Choosing moments to bound the energy of a nine-site piece of the triangular lattice in the Hubbard model

The sites, with one orbital each, lie on a triangular grid:

 1   2   3   4
   5       6   7   8
                 9

The 12 nearest-neighbour bonds are 1–2–3–4, 6–7–8–9, 1–5, 2–5, 3–6, 4–6, 4–7 and 7–9. The Hamiltonian is H = −t Σ hᵢⱼ + Σ εᵢnᵢ + U Σ nᵢ↑nᵢ↓, where hᵢⱼ = Σσ (c†ᵢσ cⱼσ + h.c.) hops along a bond. Here t = 1 and U = 6, so energies are in units of t. The site energy εᵢ is 3 on site 3, and 0 elsewhere.

E₀ is the lowest energy of this finite lattice model with seven electrons. Which of 10 families of constraints raise a lower bound on it most?

Bounds are rounded outwards (lower ones down, upper ones up). Unless stated otherwise, gaps and percentages come from the printed numbers.

The one-electron levels are −2.704, −2.066, −1.214, 0.750, 1 (three times), 1.458 and 3.776, so seven free electrons leave an open shell, with one in the orbital at 0.750, at a total of −11.22. With the interaction, the best determinant found gives E₀ ≤ −4.974, and a Lanczos vector of spin 1/2 over 10,584 determinants gives E₀ ≤ −6.527. Their difference, 1.553, serves as the correlation energy.

A ground state chosen with total Sᶻ = ½ makes the matrix ⟨A†B⟩ positive semidefinite for A, B in any list of operators, and has ⟨A†(Σnᵢ − 7)⟩ = ⟨A†(Sᶻ − ½)⟩ = 0, so the least ⟨H⟩ under these conditions is a lower bound. The first list has 1, cᵢσ, nᵢ, nᵢ↑nᵢ↓, cᵢ↑cᵢ↓, the spins Sᵢ and their adjoints. Averaging over the eight permutations of the sites that preserve H leaves 243 unknown moments, and the bound is −11.148. No state has the optimal moments found. They make site 2 empty, single and double with probabilities p₀ = 0.000, p₁ = 1.000 and p₂ = 0.000, for which Cauchy–Schwarz limits √(⟨h₁₂⟩² + ⟨h₂₃⟩² + ⟨h₂₅⟩²) to √(8p₁)(√p₀ + √p₂) = 0.00, yet they have √(0.830² + 0.701² + 0.830²) = 1.37.

At site 2 the equations of motion are
  [c₂↑, H] = −c₁↑ − c₃↑ − c₅↑ + 6n₂↓c₂↑,
  [n₂↓c₂↑, H] = 6n₂↓c₂↑ − (n₂↓c₁↑ − S⁻₂c₁↓ + c†₁↓c₂↑c₂↓) − (n₂↓c₃↑ − S⁻₂c₃↓ + c†₃↓c₂↑c₂↓) − (n₂↓c₅↑ − S⁻₂c₅↓ + c†₅↓c₂↑c₂↓).
They suggest some of these 10 candidates, each taken together with adjoints, spin-rotated images and i ↔ j:
- Hubbard operators: nᵢ↓cᵢ↑ on the 9 sites
- hops: Σσ c†ᵢσ cⱼσ on the 12 bonds
- singlet pairs: cᵢ↑cⱼ↓ − cᵢ↓cⱼ↑ on the 12 bonds
- spin-dressed electrons: Sᶻᵢcⱼ↑ + S⁻ᵢcⱼ↓ on the 12 bonds
- pair-dressed holes: c†ⱼ↓cᵢ↑cᵢ↓ on the 12 bonds
- electron triples: cᵢ↑cᵢ↓cⱼ↑ on the 12 bonds
- spin twists: Sᵢ×Sⱼ on the 12 bonds
- distant spin dressings: Sᶻᵢcₖ↑ + S⁻ᵢcₖ↓ on the 9 pairs i, k two bonds apart
- distant pair dressings: c†ₖ↓cᵢ↑cᵢ↓ on the 9 pairs i, k two bonds apart
- three-site operators: the spin-½ parts of c†cc, one factor per site, on the 14 connected triples

Each round tries every candidate left. The table gives the share of the remaining gap that it closes, and the best is kept. A row ends when its family is kept, and too large means over 3500 moments. We stop after four rounds. Figures for sets whose bounds aren't printed use unrounded values.

candidate | round 1 | round 2 | round 3 | round 4
Hubbard operators | 84%
hops | 50% | 13% | 10% | 10%
singlet pairs | 52% | 14% | 0% | 5%
spin-dressed electrons | 0% | 78%
pair-dressed holes | 53% | 22% | 36% | too large
electron triples | 0% | 0% | 0% | too large
spin twists | 0% | 0% | 0.1% | 0.3%
distant spin dressings | 0% | 14% | 15% | too large
distant pair dressings | 0.4% | 3% | 3% | too large
three-site operators | 0% | 22% | 53%

round | added | moments | largest block | seconds for the kept set | E₀ ≥ | gap/correlation energy
1 | Hubbard operators | 345 | 17 | 0.1 | −7.273 | 48%
2 | spin-dressed electrons | 779 | 25 | 0.6 | −6.690 | 10%
3 | three-site operators | 3420 | 61 | 23 | −6.604 | 5.0%
4 | hops | 3483 | 61 | 31 | −6.596 | 4.4%

The spin-dressed electrons work together with the Hubbard operators: they raise the bound by under 0.001 in round 1, but by 0.583 in round 2. Once the Hubbard operators are in, the gain from pair-dressed holes falls from 2.460 to 0.166. Leaving one family out of the final set multiplies its gap by 12 (Hubbard operators), 5.9 (spin-dressed electrons), 2.1 (three-site operators) and 1.12 (hops).

Here are some uncertified moments of the optima found, beside the symmetry-averaged trial state's. Spin correlations are left out where the energy needn't fix them yet.

moment | round 1 | round 2 | round 4 | trial state
⟨n₁⟩ | 0.836 | 0.914 | 0.915 | 0.938
⟨n₂⟩ | 0.862 | 0.903 | 0.913 | 0.938
⟨n₃⟩ | 0.301 | 0.316 | 0.310 | 0.300
⟨n₄⟩ | 0.854 | 0.784 | 0.786 | 0.788
⟨n₇⟩ | 0.731 | 0.730 | 0.723 | 0.694
⟨n₁↑n₁↓⟩ | 0.038 | 0.040 | 0.042 | 0.044
⟨n₂↑n₂↓⟩ | 0.040 | 0.046 | 0.048 | 0.049
⟨n₃↑n₃↓⟩ | 0.003 | 0.006 | 0.006 | 0.007
⟨n₄↑n₄↓⟩ | 0.045 | 0.043 | 0.044 | 0.045
⟨n₇↑n₇↓⟩ | 0.047 | 0.048 | 0.048 | 0.049
⟨h₁₂⟩ | 0.876 | 0.629 | 0.573 | 0.455
⟨h₁₅⟩ | 1.072 | 0.972 | 1.055 | 1.133
⟨h₂₃⟩ | 0.616 | 0.649 | 0.642 | 0.636
⟨h₃₄⟩ | 0.714 | 0.678 | 0.670 | 0.651
⟨h₄₆⟩ | 1.000 | 1.191 | 1.192 | 1.215
⟨S₁·S₂⟩ | – | −0.132 | −0.090 | −0.026
⟨S₁·S₅⟩ | – | −0.441 | −0.498 | −0.591
⟨S₂·S₃⟩ | – | −0.022 | −0.027 | −0.026
⟨S₃·S₄⟩ | – | −0.068 | −0.058 | −0.053

The mean occupations per one-electron orbital, each rounded on its own, are:

level | round 1 | round 2 | round 4 | trial state
−2.704 | 1.881 | 1.817 | 1.812 | 1.817
−2.066 | 1.814 | 1.678 | 1.668 | 1.635
−1.214 | 1.647 | 1.703 | 1.704 | 1.720
0.750 | 0.582 | 0.803 | 0.863 | 0.961
1.000 | 0.336 | 0.297 | 0.283 | 0.257
1.458 | 0.059 | 0.085 | 0.081 | 0.071
3.776 | 0.009 | 0.022 | 0.023 | 0.024

With the multipliers checked in interval arithmetic, the families kept give −6.596 ≤ E₀ ≤ −6.527. For other values of U, here is the bracket with the first list and Hubbard operators, and the share of it that one more family closes. Families that would need 1800 moments or more in the original model are left out.

U | −8 | −2 | 1 | 2 | 4 | 8 | 16
E₀ ≤ | −28.750 | −14.498 | −9.941 | −8.905 | −7.438 | −5.935 | −4.839
E₀ ≥ | −30.324 | −14.923 | −10.027 | −9.185 | −8.060 | −6.704 | −5.526
hops | 0% | <0.1% | 0% | 8% | 15% | 12% | 7%
singlet pairs | 0% | 0% | 0% | 1% | 13% | 12% | 4%
spin-dressed electrons | 28% | 41% | 81% | 83% | 82% | 76% | 73%
pair-dressed holes | 39% | 56% | 59% | 48% | 31% | 18% | 12%
electron triples | 0% | 0% | 0% | 0% | 0% | 0% | 0%
spin twists | 0% | 0% | 0% | 0% | 0% | 0% | 0%
distant spin dressings | 2% | 5% | 13% | 13% | 12% | 16% | 20%
distant pair dressings | 3% | 5% | 7% | 5% | 3% | 3% | 3%